Thermal magnetization of the spin-½ transverse-field Ising model on the NbO net with two types of bond at T = 5

The infinite NbO net has sites A, B and C in each cell (x,y,z). With a bare letter meaning cell 0, the bonds of type 1 are the translates of A–B, A–B(−1,−1,0), A–C and A–C(−1,0,−1); those of type 2 are the translates of B–C(0,1,0) and B–C(0,0,−1). Each site has Pauli matrices X, Y, Z, and H is the sum of −XᵢXⱼ over bonds of type 1, (1/2) XᵢXⱼ over bonds of type 2 and −Zᵢ over sites. Bound ⟨Z₁⟩, where spin 1 is on A, in any equilibrium state at temperature T = 5 that has all of H's symmetries.

Bounds are rounded outwards (lower ones down, upper ones up), unless marked "about". Gaps come from the printed numbers.

In equilibrium no local operator a can lower the free energy, which gives the energy–entropy balance ⟨a†[H,a]⟩/T ≥ ⟨a†a⟩ ln(⟨a†a⟩/⟨aa†⟩). The right side is convex, and so at least its tangent (1 + t)⟨a†a⟩ − c⟨aa†⟩ whenever c ≥ eᵗ.

Number the nearby sites 2 = B, 3 = B(−1,−1,0), 4 = C, 5 = C(−1,0,−1), 6 = A(1,1,0), 7 = C(0,1,0), 8 = C(0,0,−1). Then [H, X₁] = −2iY₁ and [H, Z₁] = 2iY₁X₂ + 2iY₁X₃ + 2iY₁X₄ + 2iY₁X₅, and so on. Symmetry, with complex conjugation, reduces the averages needed below to m₁ = ⟨Z₁⟩, m₂ = ⟨X₁X₂⟩, m₃ = ⟨Z₂⟩, m₄ = ⟨Y₁Y₂⟩, m₅ = ⟨Z₁X₂X₃⟩, m₆ = ⟨Z₁X₂X₄⟩, m₇ = ⟨X₂X₃⟩ and m₈ = ⟨X₂X₄⟩. Each inequality is scaled to whole numbers.

For a lower bound:
a = X₁ has ⟨a†a⟩ = 1, ⟨aa†⟩ = 1 and ⟨a†[H,a]⟩ = 2m₁, and with t = 0, c = 1 gives m₁ ≥ 0.
So m₁ ≥ 0.

For an upper bound:
a = X₁ − iY₁ has ⟨a†a⟩ = 2 + 2m₁, ⟨aa†⟩ = 2 − 2m₁ and ⟨a†[H,a]⟩ = 4 + 4m₁ + 8m₂, and with t = 1/2, c = 5/3 gives 17 − 83m₁ + 24m₂ ≥ 0.
a = X₁ − iY₁ − Z₁X₂ has ⟨a†a⟩ = 3 + 2m₁ + 2m₂, ⟨aa†⟩ = 3 − 2m₁ − 2m₂ and ⟨a†[H,a]⟩ = 8 + 6m₁ + 18m₂ + 2m₃ + 2m₄ + 2m₅ + 4m₆ + 4m₇ + 8m₈, and with t = 3/2, c = 9/2 gives 19 − 32m₁ − 26m₂ + m₃ + m₄ + m₅ + 2m₆ + 2m₇ + 4m₈ ≥ 0.
Stationarity, ⟨[H, Y₁X₂]⟩ = 0, gives −m₁ + m₂ − m₄ − m₅ − 2m₆ = 0.
Added with weights 13, 12, 12, these make 449 − 1475m₁ + 12m₂ + 12m₃ + 24m₇ + 48m₈ ≥ 0. As no m exceeds 1 in size, m₁ ≤ 109/295, about 0.369.

Imposing this for every a on k connected sites, at 12 equally spaced t up to ±1.1, with stationarity and positive density matrices on k + 1 sites, is a semidefinite program. Gaps are relative to the last interval's midpoint, 0.193.
k | shapes of k sites | unknown averages | m₁ ≥ | m₁ ≤ | gap | time
1 | 2 | 8 | 0.083 | 0.357 | 142% | 0.09 s
2 | 2 | 50 | 0.124 | 0.268 | 75% | 0.2 s
3 | 5 | 350 | 0.145 | 0.241 | 50% | 6 s

At k = 3, the range is [−1.000, 1.000] without the balance inequalities, [0.144, 0.434] with only the negative t, [0.124, 0.241] with only the positive t, and [0.137, 0.243] with four t up to ±0.9. Leaving out stationarity gives [0.135, 0.250]. At other temperatures, with the t spaced to suit, it is [0.046, 0.054] at T = 20, [0.086, 0.112] at T = 10, [0.199, 0.463] at T = 5/2 and [0.205, 0.735] at T = 5/4.